Boundary terms in a cluster bound for the Hubbard model on a chain with triangles, four-rings and three sites per cell at n = 1

Spin-½ electrons move on an infinite one-dimensional lattice with sites A, B and C in each cell. Each cell's bonds, with the far end's cell offset in brackets, are of three types:
  α: A–B, B–C
  β: A–C
  γ: B–A(1), C–B(1)
Coordination numbers are 3 for A and C, and 4 for B.

  H = −Σ_bonds t T_ij + Σ_sites U d_i,

with T_ij = Σ_σ (c†_iσ c_jσ + h.c.), n_i = n_i↑ + n_i↓ and d_i = n_i↑ n_i↓. Here t = 1 and U = 4. There is n = 1 electron per site, and e is the ground-state energy per site.

Take the cluster A0 B0 C0 A1, with sites numbered 1 to 4 in that order. Sites are named by position, so B1 is site B of cell 1. Which equalities between the means of equivalent operators raise its lower bound on e most, starting from equal weights?

Bounds are rounded outwards (lower ones down, upper ones up). Gaps and percentages come from the printed numbers.

Averaging a ground state over the lattice's symmetries keeps its energy and gives equivalent terms equal means. The equivalent sites are A ~ C. So if a cluster operator h has the same total coefficient, for each type of term, as one cell of H − μ Σ n_i, then 3e − 3μ = ⟨h⟩, which is at least the lowest level λ of h over all sectors of particle number and Sᶻ. Each bound has its own best μ, and a cluster's means refer to a mixture of the lowest states of h with the right density. The cluster has the bonds α 12 23, β 13, γ 24. Equal weights give
  h = −(T_12 + T_13 + T_23) − 2 T_24 + (8/3)(d_1 + d_3 + d_4) + 4 d_2 − μ[(2/3)(n_1 + n_3 + n_4) + n_2],
and e ≥ −1.4066 at μ ≈ 1.85. The largest sector has 36 states. Some of the means that should agree are (uncertified)
  d_1 0.105, d_3 0.105, d_4 0.222;
  n_1 0.948, n_3 0.948, n_4 1.104.

Upper bounds come from trial states. Uncorrelated sites, filled at random so as to minimize just the on-site terms, have energy 0. A Hartree–Fock state in a quadrupled cell (local spins up to 0.37, hardly any net spin) gives e ≤ −0.6155. Matrix-product states of bond dimension 16, 40 and 100 give e ≤ −0.6971, −0.7271 and −0.7360. A gap is the distance from a lower bound to −0.7360, relative to the energy 0.7360 gained over the uncorrelated sites.

If operators F and G are equivalent in the lattice, a multiple of F − G may be added to h, and the best one forces ⟨F⟩ = ⟨G⟩. We write X_ij = Σ_σ (c†_iσ c_jσ + h.c.) n_i,−σ, Y_ij = Σ_σ (c†_iσ c_jσ + h.c.)(n_i,−σ − n_j,−σ)² and R_kij = c†_k↑ c†_k↓ (c_i↓ c_j↑ + c_j↓ c_i↑) + h.c. For the four types of operator whose means disagree most, among simple ones on up to three orbitals, imposing just the most violated relation gives
  X_34 − X_43, with mean 0.166: e ≥ −1.3859;
  n_4 − n_1, with mean 0.156: e ≥ −1.3891;
  d_4 − d_1, with mean 0.117: e ≥ −1.3822;
  n_3 d_4 − n_4 d_3, with mean 0.081: e ≥ −1.3885.
Each step below makes such trials and keeps the best, reoptimizing all coefficients. An arrow is a translation, and ~ another symmetry.
step | F | G | their sites | ⟨F⟩, ⟨G⟩ before | both after | lower bound | its rise as a share of the starting gap
1 | d_4 | d_1 | A1 → A0 | 0.222, 0.105 | 0.173 | −1.3822 | 3.6%
2 | n_4 | n_3 | A1 ~ C0 | 1.049, 0.872 | 0.967 | −1.3652 | 2.5%
3 | X_34 | X_43 | C0 A1 ~ A1 C0 | −0.060, −0.154 | −0.134 | −1.3586 | 1.0%
4 | R_123 | R_312 | A0 B0 C0 ~ C0 A0 B0 | 0.177, 0.118 | 0.143 | −1.3568 | 0.3%
5 | Y_23 | Y_12 | B0 C0 ~ A0 B0 | 0.229, 0.182 | 0.206 | −1.3551 | 0.3%
6 | X_21 | X_23 | B0 A0 ~ B0 C0 | 0.262, 0.227 | 0.246 | −1.3537 | 0.2%
7 | n_2 n_3 | n_1 n_2 | B0 C0 ~ A0 B0 | 1.024, 0.984 | 1.011 | −1.3521 | 0.2%
8 | X_32 | X_12 | C0 B0 ~ A0 B0 | 0.142, 0.125 | 0.133 | −1.3519 | 0.03%
9 | X_31 | X_13 | C0 A0 ~ A0 C0 | 0.839, 0.826 | 0.830 | −1.3516 | 0.04%

Steps 3, 4, 5, 6, 7, 8 and 9 bring in operators that h did not contain. Rounded to three decimals, the final certificate, at μ = 1.064, adds to h
  0.756(d_4 − d_1) + 0.615(n_4 − n_3) + 0.802(X_34 − X_43) + 0.627(R_123 − R_312) + 0.405(Y_23 − Y_12) + 0.327(X_21 − X_23) + 0.08(n_2 n_3 − n_1 n_2) + 0.111(X_32 − X_12) + 0.145(X_31 − X_13).
With 0, 1, 2, … electrons the lowest levels are about 0.00, −3.55, −6.34, −7.247, −7.247, −6.17, −4.02, 0.26, 5.62. The proved minimum gives e ≥ [−7.2468 + 1.064 × 3]/3 = −1.3516.

Optimizing the weights of H's terms imposes 5 relations and gives −1.3647. Whole families, with S_i the spin at i, P_ij = c†_i↑ c†_i↓ c_j↓ c_j↑ + h.c. and S_ij = ½ c†_i σ c_j + h.c. (σ being the Pauli matrices), add to that:
family | more relations | lower bound | share of that gap closed
+ X_ij | 4 | −1.3553 | 1.5%
+ n_i d_j | 4 | −1.3640 | 0.1%
+ the families on up to two orbitals together | 13 | −1.3510 | 2.2%
+ the families on up to three orbitals together | 19 | −1.3506 | 2.2%
The single families' largest mismatches at the optimized weights are X_34 −0.049 against X_43 −0.146; n_4 d_3 0.123 against n_3 d_4 0.118.
The families n_i n_j, S_i·S_j, P_ij, Y_ij, d_i d_j, n_k T_ij, S_k·S_ij, R_kij, d_k T_ij, n_k S_i·S_j and d_k S_i·S_j, with eleven relations in all, gain next to nothing alone and have no row. The last row took <0.1 s from a warm start, and the nine chosen relations reach 98% of its gain over their starting point.

The gap 0.6146 of the best bound splits among the terms of H by the difference of their uncertified means:
term | coefficient per site | mean in the bound | in the best trial state | part of the gap
d_i on A and C | 8/3 | 0.1291 | 0.1230 | −0.016
d_i on B | 4/3 | 0.1978 | 0.1791 | −0.025
T_ij on α bonds | −2/3 | 0.3297 | 0.6645 | −0.223
T_ij on β bonds | −1/3 | 1.7323 | 0.9844 | 0.249
T_ij on γ bonds | −2/3 | 1.7420 | 0.7976 | 0.630

Result: −1.3506 ≤ e ≤ −0.7360, a gap of 84%. The lower bound comes from adding the families on up to three orbitals together, by a separate certificate that is not shown. The best mean-field energy found, −0.6155, is too high by 0.1205 to 0.7351.